Bounds on ground-state correlations in the ionic t–V model on a chain with four-rings and four sites per cell at n = 1/2

Spinless fermions move on an infinite one-dimensional lattice with sites A, B, C and D in each cell. Each cell's bonds, with the far end's cell offset in brackets, are of three types:
  α: A–D
  β: B–D, C–D
  γ: A–D(1), D–A(1)
Coordination numbers are 3 for A, 1 for B and C, and 5 for D.

  H = Σ_bonds [−t T_ij + V q_i q_j] + Σ_sites ε q_i,

with T_ij = c†_i c_j + h.c. and q_i = n_i − ½. Here t = 1 and V = 2; ε = 0.5 on A, B and C; ε = −0.5 on D. There are n = 1/2 fermions per site, or 2 per cell, and e is the ground-state energy per site. What can be proved about ⟨q(A0)⟩ and ⟨q(A0) q(D1)⟩ and about other local means, in any ground state averaged over the translations and point symmetries of H? Sites are named by position, so B1 is site B of cell 1.

Bounds and proved ranges are rounded outwards (lower ends down, upper ends up). Percentages and ratios come from the printed numbers.

The state's expectation values (moments) have the given density, and obey four more kinds of constraint. Minimizing and maximizing a mean over all symmetric moments that do so is a semidefinite program, whose dual certifies the range.

Positivity: ⟨O†O⟩ ≥ 0 for every O on one bond, and for all linear combinations of the following. Operators are taken from windows: those of radius 0 to 5, counted in bonds, around the site D0 hold 1, 6, 10, 22, 26 and 38 sites. The largest supplies c_i. That of radius 3 supplies n_i; c†_i c_j; c_i c_j; q_i c_j. Here a pair i, j is a bond. Adjoints are included. Positivity is also imposed for all O on the sites A0 B0 C0 D0 A1 D1. These involve 794 moments and give e ≥ −0.85350.

Energy: a ground state lies below every trial state. Uncorrelated sites, filled at random so as to minimize just the on-site terms, have energy −1/3. A Hartree–Fock state with about equal densities on equivalent sites gives e ≤ −0.75417. Matrix-product states of bond dimension 16 and 40 give e ≤ −0.75636 and −0.75650. Large domains of trial states with densities 1/4 and 3/4 give e ≤ −0.84541. So the moments' energy is held below −0.84541.

Stationarity: ⟨[H, O]⟩ = 0 for every number-conserving O. A search among O of low degree gave 23 independent equations with no new moments, raising the bound to −0.85300. Of five simple examples, the three most violated without stationarity follow.
O = c†_i c_j − h.c., with i = D0, j = A0, gives after merging equivalent terms
  −2⟨q(A0)⟩ + 2⟨q(D0)⟩ − 2⟨T(A0,B0)⟩ − ⟨T(A0,D0)⟩ − 2⟨T(A0,A1)⟩ + 2⟨T(D0,D1)⟩ + 4⟨q(B0) T(A0,D0)⟩ + 4⟨q(A1) T(A0,D0)⟩ − 4⟨q(D1) T(A0,D0)⟩ = 0.
From the best trial state's unrounded means these terms are about 0.0326, 0.0960, 0.0243, −0.2404, 0.0322, 0.0041, 0.0384, 0.0335 and −0.0207, which cancel to four decimals. Without stationarity, the moments found at the lowest and highest ⟨q(A0)⟩ make it 0.22 and −0.32.
O = c†_i c_j − h.c., with i = D2, j = A1, gives after merging equivalent terms
  −2⟨q(A1)⟩ + 2⟨q(D1)⟩ − ⟨T(A1,A2)⟩ − 2⟨T(A1,B2)⟩ − ⟨T(A1,D2)⟩ + ⟨T(D1,D2)⟩ + ⟨T(D0,D2)⟩ − ⟨T(A1,A3)⟩ − 2⟨q(D1) T(A1,D2)⟩ + 2⟨q(A2) T(A1,D2)⟩ + 4⟨q(B2) T(A1,D2)⟩ − 2⟨q(D0) T(A1,D2)⟩ + 2⟨q(A1) T(D2,A3)⟩ = 0.
From the best trial state's unrounded means these terms are about 0.03, 0.10, 0.02, 0.03, −0.26, 0.002, 0.0007, 0.01, −0.01, 0.02, 0.05, −0.01 and 0.02, which cancel to two decimals. Without stationarity, the moments found at the lowest and highest ⟨q(A0)⟩ make it 0.17 and −0.23.
O = q_k c†_i c_j − h.c., with i = D0, j = A0, k = B0, gives after merging equivalent terms
  −2⟨q(A0) q(B0)⟩ + 0.5⟨T(A0,D0)⟩ + 2⟨q(B0) q(D0)⟩ − ⟨q(B0) T(A0,C0)⟩ − ⟨q(B0) T(A0,D0)⟩ − ⟨q(D0) T(A0,B0)⟩ − 2⟨q(B0) T(A0,A1)⟩ + 2⟨q(B0) T(D0,D1)⟩ + 2⟨q(B0) q(C0) T(A0,D0)⟩ + 4⟨q(B0) q(A1) T(A0,D0)⟩ − 4⟨q(B0) q(D1) T(A0,D0)⟩ = 0.
From the best trial state's unrounded means these terms are about −0.4000, 0.1202, −0.3930, 0.0243, −0.0096, 0.0292, 0.0652, 0.0520, 0.1170, 0.2254 and 0.1693, which cancel to four decimals. Without stationarity, the moments found at the lowest and highest ⟨q(A0)⟩ make it 0.02 and 0.02.

Stability: the state is a ground state of H − μN for some chemical potential μ, so ⟨O†[H − μN, O]⟩ ≥ 0. This is imposed for linear combinations of one-site operators from the window of radius 3. Since μ is unknown, they have to conserve N. For Hermitian O it is the sum rule ⟨[O, [H, O]]⟩ ≥ 0:
  O = q(A0) gives ⟨T(A0,D0)⟩ + 2⟨T(A0,D1)⟩ ≥ 0.

The table has the proved ranges as constraints are added, and then as some are weakened again.
constraints | ⟨q(A0)⟩ | ⟨q(A0) q(D1)⟩ | seconds
single bonds and energy | −0.483 to 0.450 | −0.2500 to 0.2500 | <0.1
positivity and energy | −0.100 to 0.025 | −0.2006 to −0.1478 | 5
+ stationarity | −0.090 to 0.019 | −0.1940 to −0.1594 | 5
+ stability | −0.090 to 0.019 | −0.1940 to −0.1594 | 5
all four, with the mean-field ceiling −0.75417 | −0.431 to 0.219 | −0.2242 to −0.0511 | 4
no energy ceiling | −0.494 to 0.490 | −0.2500 to 0.2500 | 4
no energy ceiling and no stability | −0.495 to 0.491 | −0.2500 to 0.2500 | 3
For ⟨q(A0)⟩, stationarity narrows the range by 13%. With no ceiling it is 9.0 times as wide. For ⟨q(A0) q(D1)⟩, stationarity narrows the range by 34%. With no ceiling it is 14 times as wide.

With all constraints, the proved ranges are these, beside uncertified values.
mean | bonds apart | proved range | best trial state | mean field
⟨q(A0)⟩ | 0 | −0.090 to 0.019 | −0.016 | −0.427
⟨q(B0)⟩ | 0 | −0.033 to 0.001 | −0.016 | 0.060
⟨q(D0)⟩ | 0 | 0.028 to 0.097 | 0.048 | 0.307
⟨T(B0,D0)⟩ | 1 | 0.316 to 0.412 | 0.382 | 0.438
⟨T(A0,D0)⟩ | 1 | 0.165 to 0.300 | 0.240 | 0.259
⟨T(A0,D1)⟩ | 1 | 0.191 to 0.352 | 0.256 | 0.279
⟨T(A0,B0)⟩ | 2 | −0.075 to 0.055 | −0.012 | 0.061
⟨T(B0,C0)⟩ | 2 | −0.152 to 0.082 | −0.032 | −0.880
⟨q(A0) q(D1)⟩ | 1 | −0.1940 to −0.1594 | −0.1724 | −0.1507
⟨q(B0) q(D0)⟩ | 1 | −0.208 to −0.164 | −0.196 | −0.030
⟨q(A0) q(D0)⟩ | 1 | −0.193 to −0.144 | −0.171 | −0.148
⟨q(A0) q(B0)⟩ | 2 | 0.158 to 0.210 | 0.200 | −0.027
⟨q(B0) q(C0)⟩ | 2 | 0.149 to 0.214 | 0.204 | −0.190
⟨q(A0) q(B1)⟩ | 2 | 0.165 to 0.212 | 0.200 | −0.027
⟨q(A0) q(A1)⟩ | 2 | 0.154 to 0.217 | 0.192 | 0.181
⟨q(A0) q(A2)⟩ | 2 | 0.142 to 0.219 | 0.193 | 0.182

The ranges prove, for instance, ⟨q(D0)⟩ > ⟨q(A0)⟩, ⟨q(D0)⟩ > ⟨q(B0)⟩ and ⟨T(B0,D0)⟩ > ⟨T(A0,D0)⟩. They exclude the mean-field value of 11 of these means. The energy itself is known to 1.5% of the 0.51208 gained over the uncorrelated sites: −0.85300 ≤ e ≤ −0.84541.